Can H₅⁴⁺ as a piece of the body-centred cubic lattice hold together at any size?

Nuclei 1–5, each of charge 1, are fixed at (0,2,1), (1,1,0), (1,1,2), (2,0,1) and (2,2,3), in units of a/√3. An electron in ℝ³, at distances r₁, …, r₅ from them, has H = −½Δ − 1/r₁ − … − 1/r₅ in atomic units. Does its ground energy E(a), plus the nuclear repulsion, ever fall below hydrogen's −0.5? If the charges are multiplied by t, below which t* does some size fall under the scaled atom's −0.5t²?

Bounds are rounded outwards (lower ones down, upper ones up), with coefficients of −1/a² rounded up and sizes after "up to" rounded down. The gap comes from the printed bounds.

The point group Cs makes the sites within {1,4} equivalent. The repulsion is u/a with u = 5/1 + 1/1.15 + 3/1.63 + 1/1.91, which with exact distances is between 8.22 and 8.23. So H₅⁴⁺ can be bound only where B = a(−0.5 − E) exceeds u.

Large a. For any vector field F, ‖∇ψ + Fψ‖² ≥ 0 shows that E is above the least value of W = potential + ½div F − ½F². Take F radial, of size Z(1 − r²/(0.5a)²), within 0.5a of each nucleus Z, and zero elsewhere. There the other charges Z′, at distances xa, attract by at most Φ/a + Gr/a², with Φ = Σ Z′/x and G = Σ Z′/(x(x − 0.5)). So W ≥ −Z²/2 − Φ/a − Gr/a² + (Z²r²/2 − 2Zr)/(0.5a)². Minimizing over r leaves −Z²/2 − Φ/a − (2 + 0.25G/Z)²/(0.5a²). Outside, W is harmonic, and it jumps up on leaving a sphere, so it is no lower. With exact distances and Φ and G rounded up, E is above the least of these:
site 1: Φ = 2/1 + 2/1.63 ≈ 3.23 and G = 2/(1×0.5) + 2/(1.63×1.13) ≈ 5.09, giving −0.5 − 3.23/a − 21.5/a²;
site 2: Φ = 2/1 + 1/1.15 + 1/1.91 ≈ 3.39 and G = 2/(1×0.5) + 1/(1.15×0.655) + 1/(1.91×1.41) ≈ 5.7, giving −0.5 − 3.39/a − 23.5/a²;
site 3: Φ = 3/1 + 1/1.15 ≈ 3.87 and G = 3/(1×0.5) + 1/(1.15×0.655) ≈ 7.33, giving −0.5 − 3.87/a − 29.4/a²;
site 5: Φ = 1/1 + 2/1.63 + 1/1.91 ≈ 2.75 and G = 1/(1×0.5) + 2/(1.63×1.13) + 1/(1.91×1.41) ≈ 3.46, giving −0.5 − 2.75/a − 16.5/a².

Small a. E rises with a (Lieb–Simon) from the united atom's −12.5, so B ≤ u up to a = 8.22/12 ≥ 0.68. Birman–Schwinger floors carry that on. They keep 4 shells of Sturmians a site, and overstate the attraction by giving all later shells the next one's strength, 1/5:
E(0.68) ≥ −5.36 covers a ≤ 8.22/4.86, so up to 1.6.
E(1.6) ≥ −3.04 covers a ≤ 8.22/2.54, so up to 3.2.
E(3.2) ≥ −1.89 covers a ≤ 8.22/1.39, so up to 5.9.
E(5.9) ≥ −1.63 covers a ≤ 8.22/1.13, so up to 7.2.
From 7.2 on, the large-a formula gives B ≤ 8.0 ≤ 8.22. So no size of this H₅⁴⁺ is bound. With 1, 2 and 3 shells the steps only get to 2, 3.6 and 5.4. It takes 4 steps with 4 shells (0.1 s) and 4 steps with 6 shells (0.3 s).

Charges times t, at size a/t, have t² times the energy and t³ times the repulsion, so t* = sup B/u. (Below it the cluster beats one atom and bare nuclei, though it may still break up in other ways.) The floors below use 10 shells, or where starred Neumann bracketing with a sphere around each nucleus. Between rows E rises, and a²E lies above its chord, being a minimum of functions linear in a. That gives a ceiling on B throughout the stretch from the row before. The last column, from Gaussians, is uncertified.
a | E ≥ | B ≤ | B ≤, throughout | B ≈
0.5 | −6.359 | 2.93 | 3.18 | 2.93
1 | −4.183 | 3.69 | 3.69 | 3.68
1.5 | −3.155 | 3.99 | 3.99 | 3.98
2 | −2.553 | 4.11 | 4.11 | 4.10
2.5 | −2.157 | 4.15 | 4.15 | 4.13
3 | −1.878 | 4.14 | 4.15 | 4.12
4 | −1.518 | 4.08 | 4.15 | 4.04
5 | −1.306 | 4.03 | 4.09 | 3.95
6 | −1.176 | 4.06 | 4.07 | 3.91
8 | −1.036 | 4.29 | 4.30 | 3.88
10 | −0.9703 | 4.71 | 4.71 | 3.87
12 | −0.9418 | 5.31 | 5.31 | 3.87
15 | −0.8778* | 5.67 | 5.67 | 3.87
20 | −0.7623* | 5.25 | 5.69 | 3.87
Beyond 20, the large-a formula gives B ≤ 5.34. At a = 2.5 a Sturmian trial function has E ≤ −2.147, so B reaches 4.11. The ceiling 5.69 comes from 15 ≤ a ≤ 20, where B is really about 3.87, so most of the slack there is in the floors. So 4.11/8.23 ≤ t* ≤ 5.69/8.22, or t* is in [0.499, 0.693], a gap of 39% of the lower end.